A two-dimensional donor near a hard hyperbolic hollow

Let r₁ and r₂ be the distances from z = −0.5 and z = 0.5 on the axis. An electron is kept to r₁ − r₂ > 0.25, with ψ = 0 on the boundary and H = −½∇² − 1/r₂, in effective atomic units. Enclose E, the lowest level that is even in y, in the continuum (y, z) plane.

Bounds are rounded outwards (lower ones down, upper ones up), as are the least and greatest ratios before they are added. Gaps come from the printed numbers.

Removing the wall gives E ≥ −2.

With ξ, η = (r₁ ± r₂) and ψ = f(ξ)g(η), 2r₁r₂(H − ε)ψ/ψ = α(ξ) + β(η), where
  αf = (1 − ξ²)f″ − ξf′ − (½εξ² + ξ)f,
  βg = (η² − 1)g″ + ηg′ + (½εη² − η)g.
For positive f and g that vanish at the wall, min α + min β ≥ 0 proves E ≥ ε, and max α + max β ≤ 0 proves E ≤ ε, since (H − ε)ψ/ψ then has one sign (Barta). Write ε = −p²/0.5. Put t = (ξ − 1)/(ξ + 1) in f and η = 1 − 0.75t in g, with derivatives in t from now on. The form f = e^(−pξ)(ξ + 1)^σ u(t), with σ = 0.5/p − 0.5, keeps α bounded. When a quotient's numerator and denominator are expanded in t^j(1 − t)^(n − j), it is a weighted mean of the ratios of their coefficients.

At p = 0.586:
  85849αu = −(85849t − 171698t² + 85849t³)u″ − (42924.5 − 312277.056t + 68122.5t²)u′ − (21224.032796 − 4450.5t)u,
  u = 370 − 5t − t²,
  α = (−7638269.63452 + 448966.88398t − 628366.079204t² + 303492.5t³)/[85849(370 − 5t − t²)],
  with ratios −7638269.63452/31764130 ≈ −0.2405, −22465842.01958/94863145 ≈ −0.2368, −22645241.214804/94348051 ≈ −0.2400, −7514176.329744/31249036 ≈ −0.2405.
  6βg = −(16t − 6t²)g″ − (8 − 6t)g′ − (8.060376 − 7.590564t + 1.1589615t²)g, and a finite β needs g″(1) = −(1/5)g′(1),
  g = (1 − t)(58 − 11t + 3t²) = 58 − 69t + 14t² − 3t³,
  β = (84.498192 − 5.083152t − 12.897099t² + 35.5202685t³ − 3.4768845t⁴)/[6(58 − 11t + 3t²)],
  with ratios 84.498192/348 ≈ 0.2428, 332.909616/1326 ≈ 0.2511, 478.842597/1908 ≈ 0.2510, 332.4693825/1230 ≈ 0.2703, 98.561325/300 ≈ 0.3285.
Since −0.241 + 0.242 > 0, E ≥ −0.6868.

At p = 0.579:
  670482αu = −(670482t − 1340964t² + 670482t³)u″ − (335241 − 2406282.312t + 518205t²)u′ − (179379.365838 − 33259t)u,
  u = 47 − t,
  α = (−8095589.194386 − 663729.946162t + 484946t²)/[670482(47 − t)],
  with ratios −8095589.194386/31512654 ≈ −0.25690, −16854908.334934/62354826 ≈ −0.27031, −8274373.140548/30842172 ≈ −0.26828.
  48βg = −(128t − 48t²)g″ − (64 − 48t)g′ − (64.091568 − 60.137352t + 9.051507t²)g,
  g = (1 − t)(465 − 89t + 24t² − t³ + t⁴) = 465 − 554t + 113t² − 25t³ + 2t⁴ − t⁵,
  β = (5653.42088 − 859.981768t + 68.627285t² − 903.027861t³ + 858.534912t⁴ + 69.188859t⁵ − 9.051507t⁶)/[48(465 − 89t + 24t² − t³ + t⁴)],
  with ratios 5653.42088/22320 ≈ 0.25329, 33060.543512/129648 ≈ 0.25500, 80570.031645/314592 ≈ 0.25611, 103840.081199/408240 ≈ 0.25436, 74762.710559/298896 ≈ 0.25013, 28972.30068/117120 ≈ 0.24737, 4877.7108/19200 ≈ 0.25405.
Since −0.2568 + 0.2562 < 0, E ≤ −0.6704.

Polynomials fitted to flatten α and β do better, and are checked exactly. Numerical solutions guide the fits and each ε. The ranges are taken at ε ≈ E, and gaps are relative to the free level's binding 2.
degree | range of α | range of β | lower | upper | relative gap | seconds
2 | 4.3e-4 | 0.81 | −0.96 | −0.10 | 0.43 | 0.2
3 | 7.1e-5 | 0.041 | −0.701 | −0.650 | 0.026 | 0.1
4 | 1.4e-5 | 0.011 | −0.685 | −0.671 | 0.0070 | 0.1
6 | 7.1e-7 | 1.6e-4 | −0.67795 | −0.67775 | 1.0e-4 | 0.2
8 | 4.8e-8 | 2.6e-6 | −0.6778528 | −0.6778496 | 1.6e-6 | 0.2
11 | 1.2e-9 | 4.9e-9 | −0.6778512029 | −0.6778511954 | 3.8e-9 | 0.2
α and β approach the separation constants −0.2508 and 0.2508 (uncertified).

Scaling the wall and both foci together:
nucleus's z | lower | upper
0.35 | −0.3412 | −0.3411
0.45 | −0.5431 | −0.5430
0.5 | −0.6779 | −0.6778
0.7 | −1.2038 | −1.2037